A ladder of bounds on the lowest ¹Σ⁺, ³Σ⁺, ³Π and ¹Π levels of BH⁴⁺ at R = 3 bohr

Two electrons move in the continuum around fixed nuclei: B and H are a distance R apart, where R = 3. In atomic units Ĥ = h₁ + h₂ + 1/r₁₂, with h = −∇²/2 − 5/r_B − 1/r_H. Energies omit the nuclear repulsion, 5/3 ≈ 1.667. The point group is C∞v, of whose rotations about the z axis only multiples of 45° are used to sort the states. In each of the sectors ¹Σ⁺ (totally symmetric), ³Σ⁺, ³Π (transforming like x) and ¹Π, the levels are E₀ ≤ E₁ ≤ …, with each multiplet counted once. Enclose E₀.

Bounds are rounded outwards (lower ones and ρ down, upper ones up). Percentage gaps come from the printed numbers.

The simplest bound unites the centres. With the hydrogen-like g_A = −∇²/2 − 6/r_A, h = (5/6)g_B + (1/6)g_H, so dropping the repulsion and filling each g's shells gives at least −36 for singlets (1s²) and −22.5 for triplets (1s 2s). The states of h below −0.9 are counted by the eigenvalues above 1 of its Birman–Schwinger kernel. Expanding that in 1300 Sturmians, with a bound on the rest, shows that eigenvalue number 31 is at most 0.968, so there are only 30: 10×σ + 6×π + 3×δ + φ. Gaussian orbitals |i⟩ approximate those, and 5×σ + 3×π + δ more allow for correlation. Bounds on their residuals prove h ≥ Σ eᵢ|i⟩⟨i| − 0.9(1 − P), where P projects on all 43. These are the main ones used below, with their radius about the centre of charge, their mean inverse distance from each kind of centre (which shows where they sit) and their e:

orbital | √⟨r²⟩ | ⟨1/r_B⟩ | ⟨1/r_H⟩ | e
1σ | 0.608 | 5.00 | 0.33 | −12.836
2σ | 1.04 | 1.23 | 0.42 | −3.541
1π | 1.19 | 1.25 | 0.33 | −3.451
3σ | 1.51 | 1.26 | 0.28 | −3.401
4σ | 2.4 | 0.49 | 1.04 | −2.175
2π | 2.2 | 0.56 | 0.42 | −1.785
5σ | 2.5 | 0.56 | 0.31 | −1.690
3π | 2.7 | 0.57 | 0.25 | −1.632
4π | 3.3 | 0.37 | 0.44 | −1.171

¹Σ⁺ has 15·16/2 (σ⊗σ) + 9·10/2 (π⊗π) + 4·5/2 (δ⊗δ) + 1·2/2 (φ⊗φ) = 176 configurations. ³Σ⁺ has 15·14/2 (σ⊗σ) + 9·8/2 (π⊗π) + 4·3/2 (δ⊗δ) = 147 configurations. ³Π has 15·9 (σ⊗π) + 9·4 (π⊗δ) + 4·1 (δ⊗φ) = 175 configurations. ¹Π has 15·9 (σ⊗π) + 9·4 (π⊗δ) + 4·1 (δ⊗φ) = 175 configurations. Without repulsion a configuration has its bare energy, the sum of its e. A state with an electron outside P is only known to lie above −12.836 − 0.9 = −13.736, a ceiling on every bound from these orbitals. Bazley's projection restores part of the repulsion: by Cauchy–Schwarz, 1/r₁₂ is at least the operator that is (Q r₁₂ Q)⁻¹ on a set Q of configurations and 0 elsewhere, so that replacement lowers every level.

Alone in Q, a configuration is lifted by 1/⟨r₁₂⟩, which is less than its true ⟨1/r₁₂⟩, while the others stay at their bare energies. The lowest few are:

sector | configuration | bare | ⟨r₁₂⟩ | bare + 1/⟨r₁₂⟩ | ⟨1/r₁₂⟩
¹Σ⁺ | (1σ)² | −12.836 − 12.836 = −25.672 | 0.4374 | −23.39 | 3.13
¹Σ⁺ | 1σ 2σ | −12.836 − 3.541 = −16.377 | 1.139 | −15.50 | 1.21
¹Σ⁺ | 1σ 3σ | −12.836 − 3.401 = −16.237 | 1.133 | −15.35 | 1.23
¹Σ⁺ | 1σ 4σ | −12.836 − 2.175 = −15.011 | 2.641 | −14.63 | 0.485
³Σ⁺ | 1σ 2σ | −12.836 − 3.541 = −16.377 | 1.177 | −15.53 | 1.03
³Σ⁺ | 1σ 3σ | −12.836 − 3.401 = −16.237 | 1.167 | −15.38 | 1.03
³Σ⁺ | 1σ 4σ | −12.836 − 2.175 = −15.011 | 2.646 | −14.63 | 0.459
³Σ⁺ | 1σ 5σ | −12.836 − 1.690 = −14.526 | 2.320 | −14.09 | 0.529
³Π | 1σ 1π | −12.836 − 3.451 = −16.287 | 1.074 | −15.36 | 1.13
³Π | 1σ 2π | −12.836 − 1.785 = −14.621 | 2.245 | −14.18 | 0.544
³Π | 1σ 3π | −12.836 − 1.632 = −14.468 | 2.332 | −14.04 | 0.545
³Π | 1σ 4π | −12.836 − 1.171 = −14.007 | 3.358 | −13.71 | 0.366
¹Π | 1σ 1π | −12.836 − 3.451 = −16.287 | 1.019 | −15.31 | 1.30
¹Π | 1σ 2π | −12.836 − 1.785 = −14.621 | 2.241 | −14.17 | 0.561
¹Π | 1σ 3π | −12.836 − 1.632 = −14.468 | 2.325 | −14.04 | 0.578
¹Π | 1σ 4π | −12.836 − 1.171 = −14.007 | 3.357 | −13.71 | 0.370

With Q made of all configurations of the lowest orbitals (41 s in all), each sector's first two levels are bounded as follows:

orbitals | size of Q in ¹Σ⁺ | E₀ ≥ | E₁ ≥ | size of Q in ³Σ⁺ | E₀ ≥ | E₁ ≥ | size of Q in ³Π | E₀ ≥ | E₁ ≥ | size of Q in ¹Π | E₀ ≥ | E₁ ≥
1 | 1 | −23.386 | −16.377 | 0 | −16.377 | −16.237 | 0 | −16.287 | −14.621 | 0 | −16.287 | −14.621
2 | 3 | −23.357 | −16.237 | 1 | −16.237 | −15.528 | 0 | −16.287 | −14.621 | 0 | −16.287 | −14.621
4 | 4 | −23.352 | −16.237 | 1 | −16.237 | −15.528 | 2 | −15.354 | −14.621 | 2 | −15.306 | −14.621
5 | 7 | −23.318 | −15.494 | 3 | −15.545 | −15.349 | 3 | −15.350 | −14.621 | 3 | −15.306 | −14.621
8 | 13 | −23.314 | −15.481 | 7 | −15.534 | −15.345 | 8 | −15.340 | −14.468 | 8 | −15.294 | −14.468
13 | 22 | −23.306 | −15.468 | 13 | −15.524 | −15.344 | 18 | −15.321 | −14.164 | 18 | −15.270 | −14.159
18 | 47 | −23.295 | −15.456 | 34 | −15.514 | −15.319 | 36 | −15.319 | −14.158 | 36 | −15.268 | −14.153
30 | 83 | −23.289 | −15.452 | 63 | −15.512 | −15.312 | 81 | −15.311 | −14.150 | 81 | −15.258 | −14.144
35 | 126 | −23.205 | −15.405 | 102 | −15.480 | −15.276 | 115 | −15.275 | −14.137 | 115 | −15.214 | −14.131
43 | 176 | −22.884 | −15.345 | 147 | −15.456 | −15.245 | 175 | −15.240 | −14.128 | 175 | −15.156 | −14.119

For a normalized ψ of K symmetrized correlated Gaussians, λ = ⟨Ĥ⟩ is an upper bound and r = (Ĥ − λ)ψ is the residual. If λ < ρ ≤ E₁, then (Ĥ − E₀)(Ĥ − ρ) ≥ 0, which gives Temple's E₀ ≥ λ − ‖r‖²/(ρ − λ). Even with half its kinetic energy, h is certified to stay above −27. So with T the electrons' kinetic energy and any s > 0, Ĥ + c ≥ (T + s)/2 for c = 54 + s/2. Dividing the product by Ĥ + c discounts the residual's short wavelengths, and gives the weighted bound E₀ ≥ λ − μ(ρ + c)/(ρ − λ) for a certified μ ≥ 2⟨r|(T + s)⁻¹|r⟩. Both norms are rounded up far enough to cover the rounding of λ.

¹Σ⁺ has ρ = −15.345, s = 20 and c = 64:

K | λ | ‖r‖² | μ | Temple's bound | weighted bound | seconds
1 | −20.477 | 339 | 3.73 | −86.6 | −55.841 | 0.07
2 | −22.172 | 299 | 1.10 | −66.0 | −30.012 | 0.09
4 | −22.579 | 187 | 0.260 | −48.5 | −24.328 | 0.2
8 | −22.684 | 97.7 | 0.0328 | −36.0 | −22.902 | 0.4
16 | −22.6969 | 32.1 | 0.00225 | −27.07 | −22.7118 | 0.8
32 | −22.697726 | 10.2 | 9.60×10⁻⁵ | −24.09 | −22.698362 | 1.4
64 | −22.6977610 | 3.79 | 3.40×10⁻⁶ | −23.214 | −22.6977835 | 4.3

In the last row ρ − λ = 7.3527610, so the weighted bound subtracts 3.40×10⁻⁶·48.655/7.3527610 ≤ 0.0000225.

³Σ⁺ has ρ = −15.245, s = 20 and c = 64:

K | λ | ‖r‖² | μ | Temple's bound | weighted bound | seconds
2 | −15.061 | 191 | 0.749 | no bound | no bound | 0.1
4 | −15.380 | 87.9 | 0.0636 | −666.5 | −38.350 | 0.2
8 | −15.422 | 59.1 | 0.0281 | −349.4 | −23.163 | 0.4
16 | −15.440 | 43.6 | 0.0121 | −239.1 | −18.466 | 0.8
32 | −15.4470 | 16.1 | 0.00138 | −95.2 | −15.7801 | 1.8
64 | −15.4477 | 6.50 | 0.000109 | −47.6 | −15.4740 | 4.7
128 | −15.44780 | 4.62 | 1.75×10⁻⁵ | −38.3 | −15.45201 | 12

In the last row ρ − λ = 0.20280, so the weighted bound subtracts 1.75×10⁻⁵·48.755/0.20280 ≤ 0.00421.

³Π has ρ = −14.128, s = 20 and c = 64 (its Gaussians also reach ³Φ, which Bazley's bound puts above −13.736):

K | λ | ‖r‖² | μ | Temple's bound | weighted bound | seconds
2 | −14.698 | 177 | 0.795 | −325.3 | −84.257 | 0.08
4 | −15.091 | 128 | 0.232 | −148.1 | −27.106 | 0.2
8 | −15.210 | 72.9 | 0.0406 | −82.6 | −17.082 | 0.5
16 | −15.227 | 22.6 | 0.00342 | −35.8 | −15.383 | 1.1
32 | −15.2295 | 9.41 | 0.000282 | −23.78 | −15.2423 | 2.6
64 | −15.22967 | 4.45 | 6.84×10⁻⁵ | −19.27 | −15.23277 | 6.0
128 | −15.229696 | 3.81 | 1.75×10⁻⁵ | −18.69 | −15.230489 | 17

In the last row ρ − λ = 1.101696, so the weighted bound subtracts 1.75×10⁻⁵·49.872/1.101696 ≤ 0.000793.

¹Π has ρ = −14.119, s = 20 and c = 64 (its Gaussians also reach ¹Φ, which Bazley's bound puts above −13.736):

K | λ | ‖r‖² | μ | Temple's bound | weighted bound | seconds
2 | −14.630 | 179 | 0.784 | −365.0 | −91.160 | 0.2
4 | −15.002 | 128 | 0.222 | −160.0 | −27.543 | 0.3
8 | −15.113 | 72.4 | 0.0408 | −88.0 | −17.161 | 0.6
16 | −15.130 | 29.2 | 0.00390 | −44.1 | −15.323 | 1.3
32 | −15.1327 | 8.67 | 0.000328 | −23.69 | −15.1489 | 2.8
64 | −15.13291 | 4.17 | 5.97×10⁻⁵ | −19.25 | −15.13585 | 6.3
128 | −15.132933 | 3.50 | 1.95×10⁻⁵ | −18.59 | −15.133893 | 17

In the last row ρ − λ = 1.013933, so the weighted bound subtracts 1.95×10⁻⁵·49.881/1.013933 ≤ 0.000960.

Here are the lower bounds together. In brackets is each one's gap to the best upper bound, relative to the ionization energy (the ion's ground energy, from a separate trial function, less this level's upper bound: −12.833 + 22.697 = 9.864 for ¹Σ⁺, −12.833 + 15.447 = 2.614 for ³Σ⁺, −12.833 + 15.229 = 2.396 for ³Π, −12.833 + 15.132 = 2.299 for ¹Π).

method | ¹Σ⁺ | ³Σ⁺ | ³Π | ¹Π
united centres | −36 (135%) | −22.5 (270%) | −22.5 (303%) | −36 (908%)
bare | −25.672 (30%) | −16.377 (36%) | −16.287 (44%) | −16.287 (50%)
Bazley, one configuration | −23.386 (7.0%) | −16.237 (30%) | −15.356 (5.3%) | −15.306 (7.5%)
Bazley, 43 orbitals | −22.884 (1.9%) | −15.456 (0.31%) | −15.240 (0.43%) | −15.156 (1.0%)
Temple | −23.214 (5.2%) | −38.3 (874%) | −18.69 (144%) | −18.59 (150%)
weighted | −22.6977835 (0.00023%) | −15.45201 (0.16%) | −15.230489 (0.033%) | −15.133893 (0.042%)
E₀ ∈ | [−22.6977835, −22.6977610] | [−15.45201, −15.44780] | [−15.230489, −15.229696] | [−15.133893, −15.132933]

³Σ⁺ − ¹Σ⁺ is in [7.2457510, 7.2499835], and the first row whose bound on ³Σ⁺ proves that order is "united centres". ³Π − ¹Σ⁺ is in [7.4672720, 7.4680875], and the first row whose bound on ³Π proves that order is "united centres". ¹Π − ¹Σ⁺ is in [7.5638680, 7.5648505], and the first row whose bound on ¹Π proves that order is "bare". Adding at least 1.666 for the centres puts ¹Σ⁺ above −21.032, at least 0.940 above separated ground-state B³⁺ + H⁺ (at most −(5 − 5/16)² ≤ −21.972, by a screened 1s² trial function). The lowest triplet is ³Σ⁺, as the same methods give ³Π ≥ −15.230489, ³Δ ≥ −14.011 and at least −13.736 in every other sector. The last trial functions have these means, which are not bounds (Σ runs over the electrons, and equivalent centres are averaged):

state | kinetic energy | r₁₂ | 1/r₁₂ | Σ1/r_B | Σ1/r_H
¹Σ⁺ | 22.031 | 0.482 | 2.815 | 9.375 | 0.667
³Σ⁺ | 14.583 | 1.42 | 0.843 | 6.022 | 0.765
³Π | 14.592 | 1.26 | 0.974 | 6.027 | 0.659
¹Π | 14.498 | 1.29 | 1.006 | 5.996 | 0.659